Diamagnetism and the Landau bound combined

(a) A particle in the plane has H = Π² + V, where Π = p − A and ħ = 2m = 1. The field curl A is B = 3r/2 + 1, and V = r²/2 + r/2. Enclose its lowest energy E₀ over all angular momenta.
(b) As in (a), with V = r² + r/2.
(c) As in (a), with V = 2r² + r/2.

Bounds are rounded outwards (lower ones down, upper ones up). Gaps and percentages come from the rounded numbers as printed.

(a) As [Π₁, Π₂] = iB, Π² − B is a square. By the diamagnetic inequality also Π² ≥ div W − W² for any radial field W, with div W = W′ + W/r. Mixing them in shares θ and 1 − θ gives H ≥ U = V + θB + (1 − θ)(div W − W²).

θ = 1 has U = r²/2 + 2r + 1, and so E₀ ≥ 1.

θ = 0 with W = 2r/3 + 1/6 has
  U = r²/2 + r/2 + (−4r²/9 − 2r/9 + 47/36 + 1/(6r)) = r²/18 + 5r/18 + 47/36 + 1/(6r)
  r(U − 7/4) = r³/18 + 5r²/18 − 4r/9 + 1/6 = (r − 2/3)²(r/18 + 19/54) + 5/486 ≥ 0
so E₀ ≥ 7/4 = 1.75.

θ = 2/3 with W = 6r/5 + 3/5 has
  U = r²/2 + r/2 + (2/3)(3r/2 + 1) + (1/3)(−36r²/25 − 36r/25 + 51/25 + 3/(5r)) = r²/50 + 51r/50 + 101/75 + 1/(5r)
  r(U − 9/4) = r³/50 + 51r²/50 − 271r/300 + 1/5 = (r − 1/3)²(r/50 + 1/30) + (r − 53/120)² + 53/43200 ≥ 0
so E₀ ≥ 9/4 = 2.25.

Upper bound. Take A azimuthal, of size r²/2 + r/2. Radial states see the potential r⁴/4 + r³/2 + 3r²/4 + r/2. The state ψ = e^(−a²r²/2) has ⟨rⁿ⁺²⟩/⟨rⁿ⟩ = (n + 2)/(2a²) and ⟨r⟩ = √π/(2a), and kinetic energy a². So ⟨H⟩ = a² + 1/(2a⁴) + 3√π/(8a³) + 3/(4a²) + √π/(4a), which has a minimum near a = 1.25, and a = 5/4 gives E₀ ≤ 25/16 + 128/625 + 24√π/125 + 12/25 + √π/5 < 2.9422.

So 2.2500 ≤ E₀ ≤ 2.9422, a gap of 31% of ⟨Π²⟩ (2.26). Numerically (uncertified) E₀ ≈ 2.93653. On the same scale the lower bounds 1.0000, 1.7500 and 2.2500 miss it by 86%, 53% and 30%, and the upper by 0.25%.

(b) θ = 1 has U = r² + 2r + 1, and so E₀ ≥ 1.

θ = 0 with W = r + 1/6 has
  U = r² + r/2 + (−r² − r/3 + 71/36 + 1/(6r)) = r/6 + 71/36 + 1/(6r)
  r(U − 83/36) = r²/6 − r/3 + 1/6 = (1/6)(r − 1)² ≥ 0
so E₀ ≥ 83/36 > 2.305.

θ = 1/2 with W = 4r/3 + 1/3 has
  U = r² + r/2 + (1/2)(3r/2 + 1) + (1/2)(−16r²/9 − 8r/9 + 23/9 + 1/(3r)) = r²/9 + 29r/36 + 16/9 + 1/(6r)
  r(U − 5/2) = r³/9 + 29r²/36 − 13r/18 + 1/6 = (169/216)(r − 6/13)² + r³/9 + 5r²/216 ≥ 0
so E₀ ≥ 5/2 = 2.5.

Upper bound. Take A azimuthal, of size r²/2 + r/2. Radial states see the potential r⁴/4 + r³/2 + 5r²/4 + r/2. The state ψ = e^(−a²r²/2) has ⟨rⁿ⁺²⟩/⟨rⁿ⟩ = (n + 2)/(2a²) and ⟨r⟩ = √π/(2a), and kinetic energy a². So ⟨H⟩ = a² + 1/(2a⁴) + 3√π/(8a³) + 5/(4a²) + √π/(4a), which has a minimum near a = 1.30, and a = 4/3 gives E₀ ≤ 16/9 + 81/512 + 81√π/512 + 45/64 + 3√π/16 < 3.252.

So 2.500 ≤ E₀ ≤ 3.252, a gap of 33% of ⟨Π²⟩ (2.31). Numerically (uncertified) E₀ ≈ 3.2442. On the same scale the lower bounds 1.000, 2.305 and 2.500 miss it by 97%, 41% and 32%, and the upper by 0.34%.

(c) θ = 1 has U = 2r² + 2r + 1, and so E₀ ≥ 1.

θ = 0 with W = 7r/5 + 1/12 has
  U = 2r² + r/2 + (−49r²/25 − 7r/30 + 2011/720 + 1/(12r)) = r²/25 + 4r/15 + 2011/720 + 1/(12r)
  r(U − 77/25) = r³/25 + 4r²/15 − 1033r/3600 + 1/12 = (r − 1/2)²(r/25 + 23/75) + 7r/720 + 1/150 ≥ 0
so E₀ ≥ 77/25 = 3.08.

θ = 1/4 with W = 8r/5 + 1/5 has
  U = 2r² + r/2 + (1/4)(3r/2 + 1) + (3/4)(−64r²/25 − 16r/25 + 79/25 + 1/(5r)) = 2r²/25 + 79r/200 + 131/50 + 3/(20r)
  r(U − 25/8) = 2r³/25 + 79r²/200 − 101r/200 + 3/20 = (r − 1/2)²(2r/25 + 3/8) + (1/10)(r − 3/4)² ≥ 0
so E₀ ≥ 25/8 = 3.125.

Upper bound. Take A azimuthal, of size r²/2 + r/2. Radial states see the potential r⁴/4 + r³/2 + 9r²/4 + r/2. The state ψ = e^(−a²r²/2) has ⟨rⁿ⁺²⟩/⟨rⁿ⟩ = (n + 2)/(2a²) and ⟨r⟩ = √π/(2a), and kinetic energy a². So ⟨H⟩ = a² + 1/(2a⁴) + 3√π/(8a³) + 9/(4a²) + √π/(4a), which has a minimum near a = 1.40, and a = 4/3 gives E₀ ≤ 16/9 + 81/512 + 81√π/512 + 81/64 + 3√π/16 < 3.815.

So 3.125 ≤ E₀ ≤ 3.815, a gap of 28% of ⟨Π²⟩ (2.45). Numerically (uncertified) E₀ ≈ 3.7948. On the same scale the lower bounds 1.000, 3.080 and 3.125 miss it by 114%, 29% and 27%, and the upper by 0.82%.